Young-diagram inequalities for the SU(4) chain of edge-sharing pentagons

For each n ∈ ℤ, the sites aₙ, bₙ and cₙ have four states (colours), P swaps two sites, and

H = Σₙ [4 P(aₙ, bₙ₊₁) + P(bₙ, cₙ) + P(cₙ, aₙ₊₁) + P(aₙ, bₙ)].

Bound the ground-state energy per cell, e, in exact rationals.

Bounds are rounded outwards (lower ones down, upper ones up), but values after ≈ are rounded to the nearest. The gap and percentages come from the printed bounds.

Averaged over n, let x = ⟨P(aₙ, bₙ₊₁)⟩, y = ⟨P(bₙ, cₙ) + P(cₙ, aₙ₊₁)⟩/2 and z = ⟨P(aₙ, bₙ)⟩, so that e = 4x + 2y + z. A block here is two groups of sites, with one coupling inside each and one between them. The sum P(A) of all swaps in a group equals Σ(column − row) over the boxes of its Young diagram, which has at most four rows and is written by row lengths. The swaps across are P(A; B) = P(A ∪ B) − P(A) − P(B), and α⊗β → γ gives the diagrams of A, B and A ∪ B. A block's lowest level, averaged over its images under the lattice's symmetries, is a linear inequality on the means, and a linear program combines these.

Single bonds give x ≥ −1, y ≥ −1 and z ≥ −1, so e ≥ −4 − 2 − 1 = −7. Such blocks of three, four, five or six gain nothing in x, y and z alone.

Bring in the uncoupled p = ⟨P(aₙ, cₙ₊₁) + P(cₙ, bₙ₊₂)⟩/2, which must cancel in the end:
- P(c₁, b₂, b₃, c₃; a₂) is least for [211]⊗[1] → [2111], at −5 + 2 = −3, so x + y + z + p ≥ −3.
- 2P(a₁, c₂; b₂) − P(a₁, c₂) is least for [11]⊗[1] → [111], at 2(−3 + 1) − (−1) = −3, tied with [2]⊗[1] → [21], so 2x + 2y − p ≥ −3.
Then e = 2x + (2/3)(x + y + z + p) + (2/3)(2x + 2y − p) + (1/3)z ≥ −2 − 2 − 2 − 1/3 = −19/3 ≈ −6.3333. An optimal point is x = −1, y = −2/3, z = −1, p = −1/3.

Bring in the uncoupled q = ⟨P(aₙ, aₙ₊₁) + P(bₙ, bₙ₊₁)⟩/2, which must cancel in the end:
- 2P(b₁, b₂; a₁) − P(b₁, b₂) is least for [11]⊗[1] → [111], at 2(−3 + 1) − (−1) = −3, tied with [2]⊗[1] → [21], so 2x + 2z − q ≥ −3.
- P(c₁, b₂, a₃, c₃; a₂, b₃) is least for [211]⊗[2] → [2211], at −5 + 2 − 1 = −4, tied with [22]⊗[11] → [2211], [22]⊗[2] → [222] and [31]⊗[11] → [3111], so y + z + p + q ≥ −2.
Then e = (11/6)x + (1/2)(x + y + z + p) + (2/3)(2x + 2y − p) + (1/6)(2x + 2z − q) + (1/6)(y + z + p + q) ≥ −11/6 − 3/2 − 2 − 1/2 − 1/3 = −37/6 ≈ −6.1667. An optimal point is x = −1, y = −5/6, z = −1/2, p = −2/3, q = 0.

All two-group blocks of up to six among nine consecutive sites (ordered a₁, b₁, c₁, a₂, …), with 16 unknowns, give e ≥ −720/119 ≈ −6.0504 from 9 inequalities, a separate certificate that is not printed. The uncoupled p and q were picked with hindsight, by trying subsets of the means in this program's certificate.

From above, take products of antisymmetrized blocks. A swap is −1 inside one, and between blocks its mean is the chance of equal colours. Periods of 1, 2, 3 and 4 cells were searched.
- Single sites, repeated every cell: give colour 1 to a₁, colour 2 to b₁ and colour 3 to c₁. Then x = 0, y = 0 and z = 0, so e ≤ 0.
- Pairs, repeated every two cells: antisymmetrize a₁b₂ in colours {1, 2} and a₂b₃ in colours {3, 4}; give colour 1 to c₁ and colour 3 to c₂. Then x = −1, y = 0 and z = 0, so e ≤ −4.
- Up to four sites, repeated every four cells: antisymmetrize a₁a₂b₂b₃ in a singlet, c₂a₃b₄c₄ in a singlet and c₃a₄b₅c₅ in a singlet. Then x = −1, y = (−4×1 + 4×1/4)/8 = −3/8 and z = (3×1/4 − 1)/4 = −1/16, so e ≤ −77/16 = −4.8125.

Numerically, weighted clusters of 8 sites certify e ≥ −5.672 (0.9 s for the best cluster tried), and a matrix-product state of bond dimension 32 certifies e ≤ −5.041 (9 s). The gap between the rational bounds −720/119 (from all two-group blocks) and −77/16 is 1.24, about 18% of the best upper bound's depth below the infinite-temperature energy of 1.75.

The matrix-product state has x = −0.958, y = −0.504, z = −0.202, p = −0.372 and q = −0.028 (uncertified).